Bounds on the magnetization curve of the mixed-spin (1/2, 1) Heisenberg antiferromagnet on a 1/6-depleted square lattice, J = (1/2, 3/4, 1/2, 1)

Spins 1/2 (A sites) and 1 (B and C sites) sit on an infinite square lattice with 1/6 of its sites removed. Its 2D cell has five sites (A1, A2, B1, B2, C), and B2(−1,0) is B2 shifted by (−1,0) cells. Each cell's eight bonds form four symmetry classes:
class 1, J₁ = 1/2: A1–B2, A1–B2(−1,0), A2–B1, A2–B1(−1,0) (making chains)
class 2, J₂ = 3/4: A1–A2 (making dimers)
class 3, J₃ = 1/2: A1–C(0,−1), A2–C (making three-site paths)
class 4, J₄ = 1: B1–B2 (making dimers)
H = Σ J Sᵢ·Sⱼ − h Σ Sᶻᵢ counts each bond once, with ħ = 1. Bound the ground-state energy per site e at every h ≥ 0, and the field h* at which all spins become polarized.

Decimal bounds and ranges are rounded outwards (lower ends down, upper ends up). Gaps and the trial energy's size come from the rounded bounds.

Let c₁, c₂, c₃, c₄ be the mean of ⟨S·S⟩ over each class, and m that of ⟨Sᶻ⟩, which by site letter is m = (2/5)m(A) + (2/5)m(B) + (1/5)m(C). Then e = (2/5)c₁ + (3/20)c₂ + (1/5)c₃ + (1/5)c₄ − hm. A piece with total spin T has Tᶻ ≤ T, so any rising line under its levels, plotted against T, is an operator inequality in Tᶻ. Averaged over the piece's symmetry copies, it holds for these means in any state. S₁, S₂, … are a piece's spins as listed, and a sum of spins shares its letter with its quantum number.

The bond A1–B2 has levels −1, 1/2 at T = 1/2, 3/2, so c₁ ≥ max[−1, (3/2)m(A) + (3/2)m(B) − 7/4].
The bond A1–A2 has levels −3/4, 1/4 at T = 0, 1, so c₂ ≥ max[−3/4, 2m(A) − 3/4].
The bond A1–C(0,−1) likewise gives c₃ ≥ max[−1, (3/2)m(A) + (3/2)m(C) − 7/4].
The bond B1–B2 has levels −2, −1, 1 at T = 0, 1, 2, so c₄ ≥ max[−2, 2m(B) − 2, 4m(B) − 3].
(a) On the square {A1, B1, A2, B2} (opposite corners first), K = S₁+S₂, L = S₃+S₄ and T = K+L give K·L = (1/2)T(T+1) − (1/2)L(L+1) − (1/2)K(K+1). Its lowest level for each T is −15/4, −11/4, −3/4, 9/4 at T = 0, 1, 2, 3, and Tᶻ averages to 2m(A) + 2m(B). So
  2c₁ + c₂ + c₄ ≥ max[−15/4, 2m(A) + 2m(B) − 15/4, 4m(A) + 4m(B) − 19/4, 6m(A) + 6m(B) − 27/4].
(b) On the four-arm star {A1, A2, B2, B2(−1,0), C(0,−1)}, K = S₂+S₃+S₄+S₅ and T = S₁+K give S₁·K = (1/2)T(T+1) − (1/2)K(K+1) − 3/8. Its lowest level for each T is −3/4, −5/4, −7/4, −9/4, 7/4 at T = 0, 1, 2, 3, 4, and Tᶻ averages to 2m(A) + 2m(B) + m(C). So
  2c₁ + c₂ + c₃ ≥ max[−9/4, 8m(A) + 8m(B) + 4m(C) − 57/4].
(c) On the three-arm star {A1, B2, B2(−1,0), C(0,−1)}, K = S₂+S₃+S₄ and T = S₁+K give S₁·K = (1/2)T(T+1) − (1/2)K(K+1) − 3/8. Its lowest level for each T is −1, −3/2, −2, 3/2 at T = 1/2, 3/2, 5/2, 7/2, and Tᶻ averages to m(A) + 2m(B) + m(C). So
  2c₁ + c₃ ≥ max[−2, (7/2)m(A) + 7m(B) + (7/2)m(C) − 43/4].

Minimizing e under these, with c₁ ≤ 1/2, c₂ ≤ 1/4, c₃ ≤ 1/2, c₄ ≤ 1, |m(A)| ≤ 1/2, |m(B)| ≤ 1 and |m(C)| ≤ 1, gives a broken line:
h | optimal c₁, c₂, c₃, c₄ | optimal m(A), m(B), m(C) | e ≥
0 to 6/7 | −3/4, −1/4, −1/2, −2 | 0, 0, 5/6 | −67/80 − (1/6)h
6/7 to 1 | −23/28, −1/4, −5/14, −13/7 | −1/14, 1/14, 1 | −453/560 − (1/5)h
1 to 14/11 | −23/28, −1/4, −5/14, −1 | −1/14, 1/2, 1 | −51/80 − (13/35)h
14/11 to 2 | −37/44, −1/4, −7/22, −9/11 | −1/22, 6/11, 1 | −529/880 − (2/5)h
2 to 19/8 | −37/44, −1/4, −7/22, −13/33 | −1/22, 43/66, 1 | −1363/2640 − (73/165)h
19/8 to 41/16 | −13/22, −3/4, −7/22, 3/11 | −1/22, 9/11, 1 | −63/176 − (28/55)h
41/16 to 11/4 | −1/2, −3/4, −1/4, 1/3 | 0, 5/6, 1 | −71/240 − (8/15)h
11/4 to 13/4 | −1/4, −1/4, 1/8, 0 | 1/4, 3/4, 1 | −9/80 − (3/5)h
above 13/4 | 1/2, 1/4, 1/2, 1 | 1/2, 1, 1 | 43/80 − (4/5)h
As e is concave in h, and its slope is at least −4/5, only the corners need proof, each by a positive combination of the inequalities. For example:
  h = 0: e = (1/5)c₄ + (3/20)(2c₁ + c₂ + c₃) + (1/20)(2c₁ + c₃) ≥ −2/5 − 27/80 − 1/10 = −67/80
  h = 2: e = (2/11)(−m(C)) + (4/55)(2c₃ − 3m(A) − 3m(C)) + (3/55)(c₄ − 4m(B)) + (8/55)(2c₁ + c₂ + c₄ − 4m(A) − 4m(B)) + (1/220)(2c₁ + c₂ + c₃) + (1/20)(2c₁ + c₃) ≥ −2/11 − 14/55 − 9/55 − 38/55 − 9/880 − 1/10 = −1233/880
  h = 13/4: e = (7/20)(−m(C)) + (1/10)(2c₁ − 3m(A) − 3m(B)) + (1/20)(c₂ − 2m(A)) + (1/10)(2c₃ − 3m(A) − 3m(C)) + (1/10)(c₄ − 4m(B)) + (1/10)(2c₁ + c₂ + c₄ − 6m(A) − 6m(B)) ≥ −7/20 − 7/20 − 3/80 − 7/20 − 3/10 − 27/40 = −33/16

Trial states give upper bounds. In the cone state the spins have azimuth 0° at A1, 180° at A2, 0° at B1, 180° at B2, 0° at C, advancing by 0° and 180° per cell along the axes, and one polar angle θ. So e ≤ −(43/80) sin²θ + (43/80) cos²θ − (4/5)h cos θ, which is least at cos θ = (16/43)h, up to 1.
State 1 has each class-4 bond at its lowest level with T = Tᶻ = 1, and the other spins up: c₁ = 1/4, c₂ = 1/4, c₃ = 1/2, c₄ = −1 and m = 3/5, so e ≤ 3/80 − (3/5)h.
State 2 has all spins up: c₁ = 1/2, c₂ = 1/4, c₃ = 1/2, c₄ = 1 and m = 4/5, so e ≤ 43/80 − (4/5)h.

The pieces are added one at a time below. Gaps are relative to 0.537, the size of the trial energy at h = 0. The last column is what the inequalities allow once e is at most the trial energy, before that is rounded.
h | e ≥ from bonds | with (a) | with (b) | with (c) | e ≤ | gap | m over its saturated value
0 | −1.113 | −0.963 | −0.863 | −0.838 | −0.537 (cone) | 56% | ≤ 0.54
0.5 | −1.163 | −1.013 | −0.946 | −0.921 | −0.574 (cone) | 65% | ≤ 0.66
1 | −1.213 | −1.113 | −1.030 | −1.009 | −0.686 (cone) | 60% | ≤ 0.77
1.5 | −1.363 | −1.238 | −1.218 | −1.202 | −0.872 (cone) | 61% | 0.02 to 0.86
2 | −1.563 | −1.438 | −1.418 | −1.402 | −1.162 (state 1) | 45% | 0.20 to 0.90
2.5 | −1.763 | −1.638 | −1.631 | −1.631 | −1.467 (cone) | 31% | 0.38 to 1.00
3 | −1.963 | −1.913 | −1.913 | −1.913 | −1.862 (state 2) | 9.5% | 0.59 to 1.00

Above h = 13/4 the lower bound equals the polarized state's energy, so h* ≤ 13/4. The cone is lower than that state up to h = 43/16. Small tilts εu, with u = −5, 5, −4, 4, −1 on A1, A2, B1, B2, C and reversed with each step along the second axis, do better. As Σ(uᵢ − uⱼ)² is 324, 100, 72 and 64 by class, they change a cell's energy by ε²/2 times hΣSᵢuᵢ² − ΣJSᵢSⱼ(uᵢ − uⱼ)² = 58h − 727/4, which is negative for h < 727/232. So 3.133 ≤ h* ≤ 3.250.